The second electron miniband of a nonpolar ZnO/MgZnO superlattice with ten layers in 15.1 nm

At zero in-plane momentum, an electron's envelope u(z) has H = −(d/dz) p (d/dz) + V, with p = (38.1/m) meV nm² for a relative mass m. These model layers repeat without end:

layer | material | d (nm) | V (meV) | m
1 | Mg0.3Zn0.7O | 0.5 | 420 | 0.3
2 | ZnO | 2 | 0 | 0.24
3 | Mg0.3Zn0.7O | 0.5 | 420 | 0.3
4 | ZnO | 2.5 | 0 | 0.24
5 | Mg0.3Zn0.7O | 0.8 | 420 | 0.3
6 | ZnO | 2 | 0 | 0.24
7 | Mg0.3Zn0.7O | 0.8 | 420 | 0.3
8 | ZnO | 2.5 | 0 | 0.24
9 | Mg0.3Zn0.7O | 1 | 420 | 0.3
10 | ZnO | 2.5 | 0 | 0.24

Enclose miniband 2 for all Bloch vectors, in meV.

All bounds are rounded outwards (lower ones down, upper ones up). Widths, gaps and percentages come from the printed bounds.

A free (Neumann) cut lets u jump, so it can only lower the levels. A hard (Dirichlet) one forces u = 0, and can only raise them. Neither leaves any dependence on the Bloch vector. Cutting all ten interfaces leaves boxes with levels V + p(jπ/d)², from j = 0 if free and j = 1 if hard. Here p ≈ 127, 159, 127, 159, 127, 159, 127, 159, 127, 159 and pπ²/d² ≈ 5014, 392, 5014, 251, 1958, 392, 1958, 251, 1253, 251. Rounded outwards, the free levels start 0, 0, 0 and the hard ones 251, 251, 251.

Cutting through the middles of layers 1, 3, 5, 7 and 9 leaves five wells.

between layers | lowest free levels ≥ | lowest hard levels ≤
1 and 3 | 70.1 | 235.2
3 and 5 | 63.9, 305.0 | 151.6
5 and 7 | 92.2 | 193.4
7 and 9 | 76.6 | 134.2, 540.8
9 and 1 | 67.3, 309.6 | 145.4, 584.8

Sorted, these put miniband 2 in [67.3, 145.4] and miniband 3 above 70.1, which doesn't separate them.

Each level is certified by a count. A layer's solution with end values u and w gives ⟨H − E⟩ = a(u² + w²) − 2buw, where q = √(|E − V|/p), a = pq cot qd and b = pq/sin qd (hyperbolic if E < V). Adding these forms gives an exact Schur complement, a cyclic matrix in which neighbouring interfaces couple by −b (the last by +b if u is antiperiodic). So the levels below E number Σ ⌊qd/π⌋, over layers with E > V, plus that matrix's negative pivots (Wittrick–Williams).

By Floquet theory the bottom of miniband 2 is the second antiperiodic level. At E = 83.9, with p and q unrounded in the later columns:

layer | E − V | q | qd | a | b
1 | −336.1 | 1.6268 | 0.813 | 307.69 | 228.01
2 | 83.9 | 0.7270 | 1.454 | 13.54 | 116.20
3 | −336.1 | 1.6268 | 0.813 | 307.69 | 228.01
4 | 83.9 | 0.7270 | 1.817 | −29.06 | 119.01
5 | −336.1 | 1.6268 | 1.301 | 239.65 | 121.44
6 | 83.9 | 0.7270 | 1.454 | 13.54 | 116.20
7 | −336.1 | 1.6268 | 1.301 | 239.65 | 121.44
8 | 83.9 | 0.7270 | 1.817 | −29.06 | 119.01
9 | −336.1 | 1.6268 | 1.627 | 223.21 | 84.48
10 | 83.9 | 0.7270 | 1.817 | −29.06 | 119.01

From the interface before layer 1, the diagonal is 278.63, 321.23, 321.23, 278.63, 210.59, 253.19, 253.19, 210.59, 194.15, 194.15 and the corner entry 119.01. These rounded entries have pivots 279, 135, 221, 43.3, −116, 380, 218, 143, 95.0, 2.0, of the same signs as the exact ones, so the count is 0 + 1 = 1 and the bottom is above 83.9.

The top of miniband 2 is the second periodic level. At E = 92.5:

layer | E − V | q | qd | a | b
1 | −327.5 | 1.6058 | 0.803 | 306.37 | 228.63
2 | 92.5 | 0.7633 | 1.527 | 5.35 | 121.30
3 | −327.5 | 1.6058 | 0.803 | 306.37 | 228.63
4 | 92.5 | 0.7633 | 1.908 | −42.53 | 128.43
5 | −327.5 | 1.6058 | 1.285 | 237.77 | 122.24
6 | 92.5 | 0.7633 | 1.527 | 5.35 | 121.30
7 | −327.5 | 1.6058 | 1.285 | 237.77 | 122.24
8 | 92.5 | 0.7633 | 1.908 | −42.53 | 128.43
9 | −327.5 | 1.6058 | 1.606 | 221.07 | 85.31
10 | 92.5 | 0.7633 | 1.908 | −42.53 | 128.43

From the interface before layer 1, the diagonal is 263.84, 311.72, 311.72, 263.84, 195.24, 243.12, 243.12, 195.24, 178.54, 178.54 and the corner entry −128.43. These rounded entries have pivots 264, 114, 182, −23.1, 911, 227, 178, 111, 30.5, −1.3, of the same signs as the exact ones, so the count is 0 + 2 = 2 and the top is below 92.5.

Bisecting on the same count gives the levels for each choice of cut:

cut at | bottom ≥ | top ≤ | excess over the last row's width | time
every interface | 0 | 251 | 2867% | –
every barrier | 67.3 | 145.4 | 823% | 0.5 s
middle of layer 1 only | 72.4 | 92.8 | 141% | 0.1 s on average
middle of layer 2 only | 72.0 | 93.5 | 154% | –
middle of layer 3 only | 72.0 | 96.6 | 191% | –
middle of layer 4 only | 82.5 | 95.8 | 57% | –
middle of layer 5 only | 83.98 | 93.52 | 13% | –
middle of layer 6 only | 83.71 | 92.45 | 3.3% | –
middle of layer 7 only | 82.4 | 93.4 | 30% | –
middle of layer 8 only | 83.7 | 94.8 | 31% | –
middle of layer 9 only | 83.0 | 96.6 | 61% | –
middle of layer 10 only | 82.4 | 94.2 | 39% | –
no cut | 83.98 | 92.44 | – | 68 ms

The free cut in layer 3 loses about 12 at the bottom. Adding γu² just after it and subtracting γu² just before it changes nothing in the uncut crystal, but makes the bound 82.06 at γ = 81, 83.98 at γ = 160 and 83.24 at γ = 320 meV nm. These γ are chosen from the uncut crystal's edge state, as about half, once and twice its p(du/dz)/u ≈ 161 there.

With no cut, the bottom is also at most 83.99 and the top at least 92.43, so the width lies in [8.44, 8.46]. Miniband 1 ends in [71.98, 71.99], so the gap below lies in [11.99, 12.01]. Miniband 3 starts in [96.53, 96.54], so the gap above lies in [4.09, 4.11].